How much frustration a ferromagnet on a five-coordinated trigonal net survives, J = (J₁, −1, −0.25)

Spins 1/2 sit on an infinite five-coordinated trigonal net. Its 3D cell has six sites (A1 to A6), and A6(0,1,0) is A6 shifted by (0,1,0) cells. Each cell's 15 bonds form three symmetry classes:
class 1, J₁ > 0: A1–A3, A2–A6(0,1,0), A4–A5 (making dimers)
class 2, J₂ = −1: A1–A3(1,0,0), A1–A3(0,−1,0), A2–A6, A2–A6(−1,0,0), A4–A5(−1,0,0), A4–A5(−1,−1,0) (making chains)
class 3, J₃ = −0.25: A1–A2, A1–A2(0,−1,0), A3–A4, A3–A4(−1,0,0), A5–A6(0,0,1), A5–A6(1,1,1) (making chains)
H = Σ J Sᵢ·Sⱼ counts each bond once, with ħ = 1. Bound J₁*, the largest J₁ at which the fully polarized state is a ground state.

Bounds are rounded outwards (lower ones down, upper ones up). Gaps and percentages come from the printed bounds.

Let p₁, p₂, p₃ average the singlet projector Π = 1/4 − S·S by class. A cell's energy exceeds the polarized state's by −3J₁p₁ + 6p₂ + 1.5 p₃. Three spins obey aΠ₁₂ + bΠ₂₃ ≥ Π₁₃/(1/a + 1/b) for a, b > 0, like conductances in series. The path A1–A3(1,0,0)–A4–A3 spans a class-1 bond. Sharing each ferromagnetic coupling among that path's symmetry copies gives 2 to its one class-2 bond and 1/4 to each of its two class-3 bonds. So J₁* ≥ 1/(1/2 + 2 × 4) = 2/17.

To test a magnon, tilt the spins by small angles proportional to u = 0, 1, 0, 0, 0, 1 on A1, A2, A3, A4, A5, A6, changing sign with each step along the second axis. A bond's Π is then proportional to (Δu)², and by class Σ(Δu)² is 4, 0 and 4 × 1² = 4. So J₁* ≤ (0.25 × 4)/4 = 1/4 = 0.25.

Each of these optimized states lies below the polarized one for J₁ over its entry, by interval arithmetic.
state | J₁* ≤
24 unentangled spins, repeated by (2,0,0) (1,0,−1) (0,2,0), with p₁ = 0.50 | 0.251
one 16-site and one 8-site cluster, repeated by (2,0,0) (0,2,0) (0,0,1), with p₁ = 0.54 | 0.237
one 16-site and one 8-site cluster joined by six 4-site gates, repeated by (2,0,0) (0,2,0) (0,0,1), with p₁ = 0.59 | 0.230
A search for compact bound states of two, three or four magnons found none that beats one magnon.

Spread the coefficients of −3J₁p₁ + 6p₂ + 1.5 p₃ over a cluster to make an operator W, perhaps with added terms whose weights cancel over equivalent places. If W ≥ 0, then summing its symmetry copies shows that no state lies below the polarized one, so J₁* ≥ J₁. Here are six of 50 clusters tried with tuned weights, each the best trade-off of bound and simplicity in its size range, except V, picked as a weaker contrast:
I, a class-1 bond with four of its eight neighbours: A1, A3, A2, A4, A1(0,1,0), A3(1,0,0)
II, a class-1 bond with six of its eight neighbours: A1, A3, A2, A4, A1(0,1,0), A3(1,0,0), A1(−1,0,0), A3(0,−1,0)
III, a hexagon with five of its 18 neighbours: A1, A3(1,0,0), A4(1,0,0), A5(0,−1,0), A4(0,−1,0), A3(0,−1,0), A3(1,−1,0), A1(1,0,0), A1(0,−1,0), A2(0,−1,0), A3(2,0,0)
IV, a hexagon with six of its 18 neighbours: A1, A3(1,0,0), A4(1,0,0), A5(0,−1,0), A4(0,−1,0), A3(0,−1,0), A3(1,−1,0), A1(1,0,0), A1(0,−1,0), A2(0,−1,0), A3(2,0,0), A4(1,−1,0)
V, a class-2 bond with seven of its eight neighbours and four further sites: A1, A3(1,0,0), A4, A3, A1(1,0,0), A1(1,1,0), A3(0,−1,0), A2, A2(0,−1,0), A2(1,0,0), A6, A1(0,1,0), A3(1,1,0)
VI, a hexagon with eight of its 17 neighbours: A1, A2, A1(0,1,0), A3(1,1,0), A1(1,1,0), A3(1,0,0), A3, A4, A2(1,1,0), A6(0,1,0), A2(1,0,0), A6, A1(1,0,0), A1(1,2,0)
The table has the best J₁ at which a search by Newton's method certified each, to 0.001, with the number of free weights in brackets.
cluster | sites | equal weights | tuned weights | added pair terms | added four-site terms | gap relative to 0.230 | seconds
I | 6 | 0.117 | 0.117 (1) | none free | none free | 49% | 0.2
II | 8 | 0.111 | 0.117 (2) | 0.117 (3) | none free | 49% | 0.7
III | 11 | 0.144 | 0.153 (12) | 0.160 (27) | not run | 30% | 6
IV | 12 | 0.141 | 0.158 (14) | 0.170 (35) | not run | 26% | 10
V | 13 | 0.114 | 0.123 (15) | 0.176 (46) | not run | 23% | 54
VI | 14 | 0.139 | 0.162 (17) | 0.180 (54) | not run | 22% | 65

At J₁ = 0.15, number the sites of III from 1 to 11 and share out these weights evenly:
Π, class 1, total −0.45: −0.18 over 2–8; −0.13 over 4–5; −0.14 over 6–9
Π, class 2, total 6: 0.96 over 1–2; 1 over 1–6; 0.98 over 3–4; 0.93 over 7–8; 0.76 over 7–9; 1.37 over 8–11
Π, class 3, total 1.5: 0.1 over 1–10; 0.3 over 2–3; 0.31 over 3–11; 0.35 over 5–6; 0.34 over 5–7; 0.1 over 9–10
Interval Cholesky factorization proves W ≥ 0.0034 outside the polarized multiplet, where it vanishes, so J₁* ≥ 0.15. The table's 0.153 comes from a separate certificate at that J₁, with the weights tuned to seven decimals.

The best lower bound is the table's entry for VI with added pair terms, whose certificate isn't printed. So 0.180 ≤ J₁* ≤ 0.230. Cluster VI closes 55% of the distance from 2/17 to 0.230. The softest single magnon found would put the threshold at 0.250, which the state of one 16-site and one 8-site cluster joined by six 4-site gates proves too high by at least 0.020.